Temple's bound for He₃H₂⁷⁺ as an uneven chain

Nuclei 1–5, of charges 1, 2, 1, 2, 2, are fixed on the z axis at 0, 0.9, 1.5, 2.4 and 3.3. An electron in ℝ³, at distances r₁, …, r₅ from them, has H = −½Δ − 1/r₁ − 2/r₂ − 1/r₃ − 2/r₄ − 2/r₅ in atomic units. We enclose its ground energy E from a trial function's mean ⟨H⟩ and variance σ².

Bounds are rounded outwards (lower ones down, upper ones up), and gaps come from the printed numbers. Each basis's ⟨H⟩ and Eckart's numerator are rounded up, and ρ and Eckart's denominator down.

The point group is C∞v, and no two sites are equivalent. The distances, which the sums use unrounded, are
site | to 1 | to 2 | to 3 | to 4 | to 5 | others' charge/distance, summed | ⟨H⟩ in its 1s orbital
1 | 0 | 0.9 | 1.5 | 2.4 | 3.3 | 4.33 | −4.02
2 | 0.9 | 0 | 0.6 | 1.5 | 2.4 | 4.94 | −6.51
3 | 1.5 | 0.6 | 0 | 0.9 | 1.8 | 7.33 | −5.36
4 | 2.4 | 1.5 | 0.9 | 0 | 0.9 | 5.08 | −6.81
5 | 3.3 | 2.4 | 1.8 | 0.9 | 0 | 3.91 | −5.74

The ground state has no node, so the group leaves it unchanged, and all trial functions below are invariant too. If ρ is at most the next level of that symmetry, then ⟨(H−E)(H−ρ)⟩ ≥ 0, so E ≥ ⟨H⟩ − σ²/(ρ − ⟨H⟩) once ⟨H⟩ < ρ. Birman–Schwinger with N Sturmian shells on each of the 5 sites and a bounded tail certifies these floors under the first three such levels:
N | lowest | second | third | time
2 | −8.99 | −8.73 | −7.66 | 20 ms
4 | −7.57 | −6.91 | −5.48 | 20 ms
6 | −7.38 | −6.59 | −5.03 | 30 ms
8 | −7.33 | −6.52 | −4.92 | 50 ms
12 | −7.31 | −6.49 | −4.86 | 0.1 s
20 | −7.303 | −6.470 | −4.839 | 1.4 s
So take ρ = −6.47.

As a first trial function u, add up
e^(−5r₁²);
e^(−0.6r₂²) + 7e^(−5r₂²);
e^(−0.6r₃²) + 6e^(−5r₃²);
3e^(−0.6r₄²) + 10e^(−5r₄²);
4e^(−5r₅²).
With T = −½Δ and V = T − H, normalized u has ⟨T⟩ = 2.082, ⟨V⟩ = 9.155, ‖Tu‖² = 16.16, 2⟨Tu,Vu⟩ = 59.97 and ⟨V²⟩ = 100.98. So ⟨H⟩ is in [−7.073, −7.072] and σ² = ‖Hu‖² − ⟨H⟩² ≈ 16.16 − 59.97 + 100.98 − 50.02, from unrounded integrals, is at most 7.15, which gives E ≥ −7.073 − 7.15/0.602 ≥ −19.0.

Now give each site Gaussians with exponents 0.12×2.5ʲ, j = 0–31 for s, 1–10 for p, 1–6 for d and 2–4 for f, and keep their combinations of that symmetry; the interval integrals take 8.9 s. Temple uses the Ritz vector, and Lehmann's bound is Temple's maximized over the basis, which grows in j or in angular momentum, whichever gives the smaller σ². The split is the percentage of σ² within 0.05 of a site, from 0.05 to 0.5, and beyond 0.5 (uncertified).
basis | size | ⟨H⟩ | σ² ≤ | split | Temple | Lehmann | its gap/(−E)
s, j≤3 | 20 | −7.096 | 6.36 | 36/54/10 | −17.26 | −16.38 | 127%
s, j≤6 | 35 | −7.290 | 3.58 | 84/15/1 | −11.66 | −11.03 | 51%
s, j≤10 | 55 | −7.294 | 0.772 | 86/12/2 | −8.24 | −8.17 | 12%
s, j≤15 | 80 | −7.294 | 0.179 | 41/49/10 | −7.52 | −7.50 | 2.8%
sp, j≤15 | 130 | −7.299 | 0.0931 | 78/17/5 | −7.42 | −7.41 | 1.5%
sp, j≤20 | 155 | −7.2997 | 0.0290 | 28/55/17 | −7.335 | −7.329 | 0.40%
spd, j≤20 | 185 | −7.30025 | 0.00736 | 96/3/1 | −7.3092 | −7.3089 | 0.12%
spd, j≤25 | 210 | −7.30025 | 0.00102 | 75/19/6 | −7.3015 | −7.3014 | 0.016%
spd, j≤31 | 240 | −7.300250 | 0.000338 | 24/57/19 | −7.30066 | −7.30056 | 0.0042%
spdf, j≤31 | 255 | −7.300251 | 0.000239 | 26/52/22 | −7.30054 | −7.30050 | 0.0034%
In the last row Temple's bound is 0.000239/0.830 ≈ 0.00029 under ⟨H⟩, and beats the Sturmian floor −7.303.

Raising the top exponent from 1.1×10⁷ to 1.1×10⁹ divides σ² by 7.2 and lifts Temple's bound by 0.0077, while the unrounded ⟨H⟩ moves by less than 10⁻⁹. A missing cusp costs variance in proportion to (charge × ψ)² at the site. The best ψ has |ψ| = 0.12 at {1}, |ψ| = 0.99 at {2}, |ψ| = 0.85 at {3}, |ψ| = 1.3 at {4} and |ψ| = 0.58 at {5}, which, counting every site, predicts shares of <1%, 31%, 6%, 53% and 10% (rounded to total 100%); within 0.05 of the sites, the row spd, j≤20 has <1%, 30%, 6%, 54% and 10%.

Leaving out some of the 255 functions moves the two unrounded bounds as follows:
left out | ⟨H⟩ rises by | Lehmann falls by
j>10 | 2.2×10⁻⁵ | 0.76
exponents up to 0.3 | 1.0×10⁻⁵ | 0.00013
p | 0.00051 | 0.027
d | 7.9×10⁻⁵ | 0.0050
f | 1.0×10⁻⁶ | 6.8×10⁻⁵
those on {1} | 0.00022 | 0.0011
those on {2} | 0.019 | 0.0058
those on {3} | 0.0054 | 0.029
those on {4} | 0.070 | 0.048
those on {5} | 0.014 | 0.0037

The second level's floor from N = 2, −8.73, is under E itself and can't serve as ρ. With ρ = −6.91 from N = 4, Temple's last gap would be 0.00061 in place of 0.00029. Lehmann's method with two levels under ρ = −4.84 gives E ≥ −7.30034. Its floor for the second level of this symmetry, with the second Ritz value, puts that level in [−6.46536, −6.46520], which is [0.83489, 0.83514] above E. By Eckart's inequality, at most (⟨H⟩ − E)/(ρ − E) ≤ 8.9×10⁻⁵/0.830 ≤ 0.00011 of the last Ritz vector's squared norm lies outside the true state. Altogether −7.30034 ≤ E ≤ −7.300251.